Ring puckering of 2,5-dihydroselenophene

Let x measure the puckering of the five-membered ring in 2,5-dihydroselenophene (SMILES C1=CC[Se]C1), as mass-weighted distance from planarity along a relaxed path, in units of 1.6 √u Å. In cm⁻¹, on the whole line,

H = −6.59 d²/dx² + V, V = 323.2x² + 66.3x⁴.

V was fitted to MP2/def2-TZVP energies for |x| ≤ 1.3 (rms error 0.7 cm⁻¹); the rounded numbers define H. Bound the lowest even and odd levels, E₀ and E₁, and their difference δ. All claims are about this model, not about experiment.

Bounds, including derived ones and any figure marked "at most", are rounded outwards (lower ones down, upper ones up). Widths, ratios and the percentage come from the printed numbers.

V has a single minimum, at x = 0, with harmonic quantum 92.30. A tangent to V as a function of x² is an oscillator that lies under it:

V ≈ −0.3249 + 332.482x² + 66.3(x² − 0.07)².

Dropping the last term gives E₀ ≥ 46.483, from −0.3249 + √(6.59·332.482). That falls short of the best upper bound below by 1.3% of the zero-point energy, 47.12. The tangent at x² = 0.2 gives E₁ ≥ 141.368, from −2.6520 + 3√(6.59·349.72).

Bazley and Fox keep part of what was dropped: R² ≥ RPR for any projector P. For that take

V = −26.31447 + 406.738x² + 66.3(x² − 0.63)².

Its oscillator has states |n⟩ at −26.31447 + 51.7726(2n + 1), and R = x² − 0.63 has ⟨n|R|n⟩ = 0.06364(2n + 1) − 0.63 and ⟨n + 2|R|n⟩ = 0.06364√((n + 1)(n + 2)). The rest of V is 66.3R². With P on the first N states of a given parity, only finitely many levels move. For N = 1, R|0⟩ = −0.5664|0⟩ + 0.09001|2⟩, so the even block is

[46.724, −3.380; −3.380, 233.086],

with lowest eigenvalue at least 46.66; the first unmoved even level is 439.6. The smaller of the two bounds E₀, and is already above the tangent bound. Upper ends in the table are Ritz values in the same N + 1 states.

N | E₀ | E₁ | δ | width/final δ | time
1 | [46.66, 47.13] | [141.6, 143.2] | [94.4, 96.6] | 0.023 | 8 ms
2 | [47.1152, 47.1179] | [143.1652, 143.1709] | [96.0473, 96.0557] | 8.7×10⁻⁵ | 9 ms
3 | [47.117736, 47.117812] | [143.17017, 143.17077] | [96.05235, 96.05304] | 7.2×10⁻⁶ | 7 ms
4 | [47.11780990, 47.11781037] | [143.17075246, 143.17075332] | [96.052942, 96.052944] | 2.1×10⁻⁸ | 9 ms
5 | [47.117810307, 47.117810358] | [143.17075283, 143.17075332] | [96.052942, 96.052944] | 2.1×10⁻⁸ | 10 ms

The two brackets separate at N = 1. At N = 2 the lower bound on E₀ is off by at most 0.0027 and the upper one by at most 9.0×10⁻⁵. The last row also gives E₂ in [242.68977, 242.68979] and E₃ in [345.37331, 345.37337]. So the fundamental of 2,5-dihydroselenophene is 1.041 times the harmonic one, and the next spacing, in [99.519016, 99.519038], is provably larger than δ.

With the same V and other masses, and R chosen afresh for each:

change | kinetic coefficient | N | E₀ | δ | lower end/96.052942
D for H throughout | 4.73 | 5 | [39.7978, 39.7979] | [80.920, 80.921] | 0.842
T for H throughout | 3.71 | 4 | [35.1781, 35.1782] | [71.405, 71.406] | 0.743

Gaps and ratios use the printed bounds unless stated. Intermediate decimals and uncertified values are each rounded from full precision. The final bounds are the row N = 5, and the worked block is the row N = 1.